An organic radical with 10 nuclei, in a field

An electron spin 1/2 has H = 80 Sᶻ + Σ A S·I (model values, MHz) with 2 × ¹³C (I = 1/2, A = 12), 2 × ¹H (I = 1/2, A = 4) and 6 × ¹H (I = 1/2, A = −20). Bound the lowest energy E at M = Sᶻ + Σ Iᶻ = −5/2, 1/2 and 3/2.

Bounds are rounded outwards (lower ones down, upper ones up), and the pieces' minima and the coefficients in Hψ/ψ are rounded down. Gains and percentages come from the printed bounds.

A star of bonds has no sign problem, so by Perron–Frobenius each group's total spin K is maximal in the lowest state, K = (1, 1, 3). Give each a piece A S·K + βSᶻ − μm, with m = Sᶻ + Kᶻ. These sum to H − μM if Σβ = 80 + 2μ, and then E ≥ μM + the sum of their minima. Their lower Breit–Rabi levels are −A/4 − μm − ½√(A²(K+½)² + 2Aβm + β²), or AK/2 ± β/2 − μm in the stretched states m = ±(K+½). With μ = 0, β = (60, 20, 0) gives E ≥ −37.074 − 12.358 − 30.000 = −79.432 at every M.

Barta's bound is E ≥ min Hψ/ψ for any ψ > 0, with the off-diagonal elements made negative. View a group as 2K qubits with n up, and take ψ = Π zⁿ. To the diagonal energy, flip-flops add −Σ|A|z(2K − n)/2 with the electron up, and −Σ|A|n/(2z) with it down.

M = −5/2. The basis state Sᶻ = −1/2, Kᶻ = (1, 0, −3) gives E ≤ −(80 + 12×1 + 20×3)/2 = −76. With μ = −2.34 the minima are:
  A = 12, β = 64, at m = 1/2: −3 + 1.17 − ½√(18² + 768 + 64²) ≥ −37.844
  A = 4, β = 25, at m = −1/2: −1 − 1.17 − ½√(6² − 100 + 25²) ≥ −14.013
  A = −20, β = −13.68, at m = −7/2 (stretched): −30 + 6.84 − 8.19 ≥ −31.350
So E ≥ −37.844 − 14.013 − 31.350 + 5.85 = −77.357. With z = (6, 4.1, 0.8), Hψ/ψ is at least:
  electron up, Σn = 2: −74.4 + 42n₁ + 10.2n₂ − 2n₃, least at (0, 0, 2): −78.4
  electron down, Σn = 3: −62 − 7n₁ − 2.488n₂ − 2.5n₃, least at (2, 0, 1): −78.5
So E ≥ −78.5 by Barta. Diagonalizing 14 states certifies [−76.75479, −76.75478], with ⟨Kᶻ⟩ ≈ (0.98, −0.002, −2.98).

M = 1/2. The basis state Sᶻ = −1/2, Kᶻ = (1, 1, −1) gives E ≤ −(80 + 12×1 + 4×1 + 20×1)/2 = −58. With μ = 6 the minima are:
  A = 12, β = 20, at m = 1/2: −3 − 3 − ½√(18² + 240 + 20²) ≥ −21.525
  A = 4, β = 7, at m = 1/2: −1 − 3 − ½√(6² + 28 + 7²) ≥ −9.316
  A = −20, β = 65, at m = −3/2: 5 + 9 − ½√(70² + 3900 + 65²) ≥ −43.064
So E ≥ −21.525 − 9.316 − 43.064 + 3 = −70.905. With z = (2.8, 6.26, 2.45), Hψ/ψ is at least:
  electron up, Σn = 5: −143.64 + 22.8n₁ + 14.52n₂ + 14.5n₃, least at (0, 0, 5): −71.14
  electron down, Σn = 6: −62 − 8.143n₁ − 2.32n₂ + 5.918n₃, least at (2, 2, 2): −71.09
So E ≥ −71.14 by Barta. Diagonalizing 18 states certifies [−66.6333, −66.6332], with ⟨Kᶻ⟩ ≈ (0.95, 0.99, −1.01).

M = 3/2. The basis state Sᶻ = −1/2, Kᶻ = (1, 1, 0) gives E ≤ −(80 + 12×1 + 4×1)/2 = −48. With μ = 7.4 the minima are:
  A = 12, β = 12.8, at m = 1/2: −3 − 3.7 − ½√(18² + 153.6 + 12.8²) ≥ −19.364
  A = 4, β = 5, at m = 1/2: −1 − 3.7 − ½√(6² + 20 + 5²) ≥ −9.200
  A = −20, β = 77, at m = −1/2: 5 + 3.7 − ½√(70² + 1540 + 77²) ≥ −46.909
So E ≥ −19.364 − 9.200 − 46.909 + 11.1 = −64.373. With z = (2.39, 9.17, 3.03), Hψ/ψ is at least:
  electron up, Σn = 6: −185.16 + 20.34n₁ + 20.34n₂ + 20.3n₃, least at (0, 0, 6): −63.36
  electron down, Σn = 7: −62 − 8.511n₁ − 2.219n₂ + 6.699n₃, least at (2, 2, 3): −63.363
So E ≥ −63.363 by Barta. Diagonalizing 17 states certifies [−59.6493, −59.6492], with ⟨Kᶻ⟩ ≈ (0.94, 0.99, −0.03).

Each bound's distance from the upper end of E's enclosure, relative to that end's gain below the basis state. The last two bounds optimize a log ψ that is quadratic in the n's:
M | gain | pieces | Barta | quadratic, lower | quadratic, upper
−5/2 | 0.75478 | 80% | 231% | −76.809 (7.2%) | −76.75438 (0.053%)
1/2 | 8.6332 | 49% | 52% | −67.16 (6.1%) | −66.6304 (0.032%)
3/2 | 11.6492 | 41% | 32% | −60.05 (3.4%) | −59.6471 (0.018%)